Quantum bond vibrations in a C₃₀H₁₈ skeleton with seven six-membered rings

In a Su–Schrieffer–Heeger model without Coulomb terms, 30 π electrons in all, each of spin ½, move on 30 carbon atoms, bonded along 1–2–3–4–5–6–1, 3–10–9–8–7–4, 8–14–15–16–17–18–19–20–21–22–17, 9–11–12–13–14, 11–30–29–28–27–12, 13–18, 19–26–25–24–23–20. The one-electron matrix h has −t on each of the 36 bonds, and each t is the coordinate of its own untruncated oscillator, with the potential (t − 1)²/κ and the quantum ω. In units of an unstrained bond's hopping, κ = 0.6 and ω = 0.05. Enclose the ground energy E, counted from the free oscillators' zero-point energy.

Bounds are rounded outwards (lower ones down, upper ones up), and both terms of a bond's energy are rounded so as to lower it. The tables' gaps come from the printed numbers.

At t = 1, det(x + h) = x³⁰ − 36x²⁸ + 576x²⁶ − 5425x²⁴ + 33584x²² − 144517x²⁰ + 445769x¹⁸ − 1001552x¹⁶ + 1648446x¹⁴ − 1981328x¹² + 1718219x¹⁰ − 1050824x⁸ + 436298x⁶ − 115372x⁴ + 17249x² − 1089. The occupied Hückel levels are −2.611, −2.375, −2.175, −1.959, −1.755, −1.569, −1.395, −1.310, −1.253, −1.151, −1.057, −0.829, −0.699, −0.616, −0.457, which before rounding give −42.418. A Lewis structure that doubles 1–2, 3–10, 4–7, 5–6, 8–9, 11–30, 12–27, 13–18, 14–15, 16–17, 19–26, 20–23, 21–22, 24–25, 28–29, at t = 1.6, gives E ≤ −15·2.6 = −39.

At any geometry the electrons' energy is at least −tr|X|, with X = h − μ, and tr|X| ≤ tr(A + XA⁻¹X)/2 for every matrix A > 0. That is quadratic in the t's, so H lies above a set of softened harmonic oscillators. For μ = 0 and a diagonal A, each atom adds −A/2. A bond gains −ct², with c the mean of 1/A on its two atoms, and its ground energy is −c/(1 − κc) + (ω/2)(√(1 − κc) − 1).
A = 2.2, as in McClelland's bound, gives E ≥ −30·1.1 − 36(0.625 + 0.0037) = −55.6332. Better, take A = 2 on the 18 atoms with two bonds and 2.4 on the twelve atoms with three bonds:
eleven bonds of type 2–2: c = 1/2, 1 − κc = 7/10, energy −0.7143 − 0.0041
14 bonds of type 2–3: c = 11/24, 1 − κc = 29/40, energy −0.6322 − 0.0038
eleven bonds of type 3–3: c = 5/12, 1 − κc = 3/4, energy −0.5556 − 0.0034
So E ≥ −(18·2 + 12·2.4)/2 − 11·0.7184 − 14·0.636 − 11·0.559 = −55.3554.

From above, relaxing the bonds to t = 1 + κp, with p the bond order, moves the levels to −3.46, −3.19, −2.94, −2.68, −2.39, −2.14, −1.90, −1.80, −1.69, −1.56, −1.42, −1.16, −1.00, −0.89, −0.69, at an elastic cost of 7.715. From the unrounded levels, that determinant gives E ≤ −50.107, and mixing in states with one phonon and one electron–hole pair gives E ≤ −50.158 (70 ms). The unrounded levels' HOMO–LUMO gap goes from 0.914 to 1.374. The tables give upper minus lower bound relative to the upper bound's gain over Hückel, here 7.740. The choice A = |X|, with μ at the Fermi level, makes the inequality exact at one geometry. At the relaxed one its diagonal is 1.85, 1.79, 2.14, 2.14, 1.79, 1.85, 1.72, 2.10, 2.10, 1.72, 2.09, 2.10, 2.05, 2.08, 1.82, 1.79, 2.13, 2.06, 2.11, 2.13, 1.80, 1.80, 1.80, 1.86, 1.85, 1.81, 1.81, 1.85, 1.85, 1.81. The first two rows are worked above, and each later bound is a separate certificate with a full matrix A.
A | E ≥ | gap
a number | −55.6332 | 71%
by number of bonds | −55.3554 | 67%
|X| with every t ≈ 1.35 | −50.401 | 3.1%
|X| at the relaxed geometry | −50.301 | 1.8%
optimized (20 ms) | −50.300 | 1.8%

At the relaxed geometry the comparison potential touches the true one and is convex, so for classical nuclei that geometry is the global minimum (to 10⁻⁶ in energy). The optimized A leaves frequencies of 0.71 to 0.87 times ω. Against the determinant it loses 0.193, 0.43% of that in the potential's minimum and 99.57% in zero-point energy, while the phonon admixture gains 0.051. Uncertified:
bonds | Hückel p | relaxed t | mean t in the lower bound
1–2, 5–6 | 0.73 | 1.45 | 1.45
1–6 | 0.60 | 1.34 | 1.34
2–3, 4–5 | 0.55 | 1.32 | 1.32
3–4 | 0.50 | 1.31 | 1.31
3–10, 4–7 | 0.58 | 1.34 | 1.34
7–8 | 0.65 | 1.41 | 1.40
8–9 | 0.51 | 1.30 | 1.30
8–14 | 0.43 | 1.24 | 1.24
9–10 | 0.66 | 1.41 | 1.41
9–11 | 0.42 | 1.23 | 1.23
11–12 | 0.56 | 1.35 | 1.35
11–30 | 0.61 | 1.37 | 1.36
12–13 | 0.44 | 1.24 | 1.24
12–27 | 0.60 | 1.36 | 1.36
13–14 | 0.59 | 1.37 | 1.37
13–18 | 0.54 | 1.32 | 1.32
14–15 | 0.57 | 1.34 | 1.33
15–16 | 0.73 | 1.44 | 1.44
16–17 | 0.55 | 1.33 | 1.33
17–18 | 0.55 | 1.35 | 1.34
17–22, 20–21 | 0.51 | 1.29 | 1.29
18–19 | 0.47 | 1.27 | 1.27
19–20 | 0.54 | 1.34 | 1.34
19–26 | 0.58 | 1.35 | 1.35
20–23 | 0.57 | 1.34 | 1.34
21–22 | 0.77 | 1.48 | 1.48
23–24 | 0.71 | 1.43 | 1.43
24–25 | 0.62 | 1.36 | 1.36
25–26 | 0.70 | 1.43 | 1.43
27–28 | 0.69 | 1.42 | 1.42
28–29 | 0.64 | 1.38 | 1.38
29–30 | 0.69 | 1.42 | 1.41

one change | range of relaxed t | E ≥, relaxed A | E ≥, optimized A | E ≤ | gap
ω = 0.03 | as above | −50.224 | −50.223 | −50.138 | 1.1%
ω = 0.3 | as above | −51.269 | −51.241 | −50.374 | 11%
ω = 0.5 | as above | −52.044 | −51.969 | −50.514 | 18%
ω = 1 | as above | −53.980 | −53.710 | −50.791 | 35%
κ = 0.1 | 1.04 to 1.08 | −43.734 | −43.734 | −43.706 | 2.2%
κ = 0.2 | 1.08 to 1.16 | −45.049 | −45.049 | −44.995 | 2.1%
κ = 0.3 | 1.12 to 1.24 | −46.363 | −46.363 | −46.285 | 2.0%
κ = 1.2 | 1.42 to 1.99 | −58.180 | −58.178 | −57.929 | 1.6%
κ = 1.5 | 1.51 to 2.26 | −62.128 | −62.126 | −61.831 | 1.5%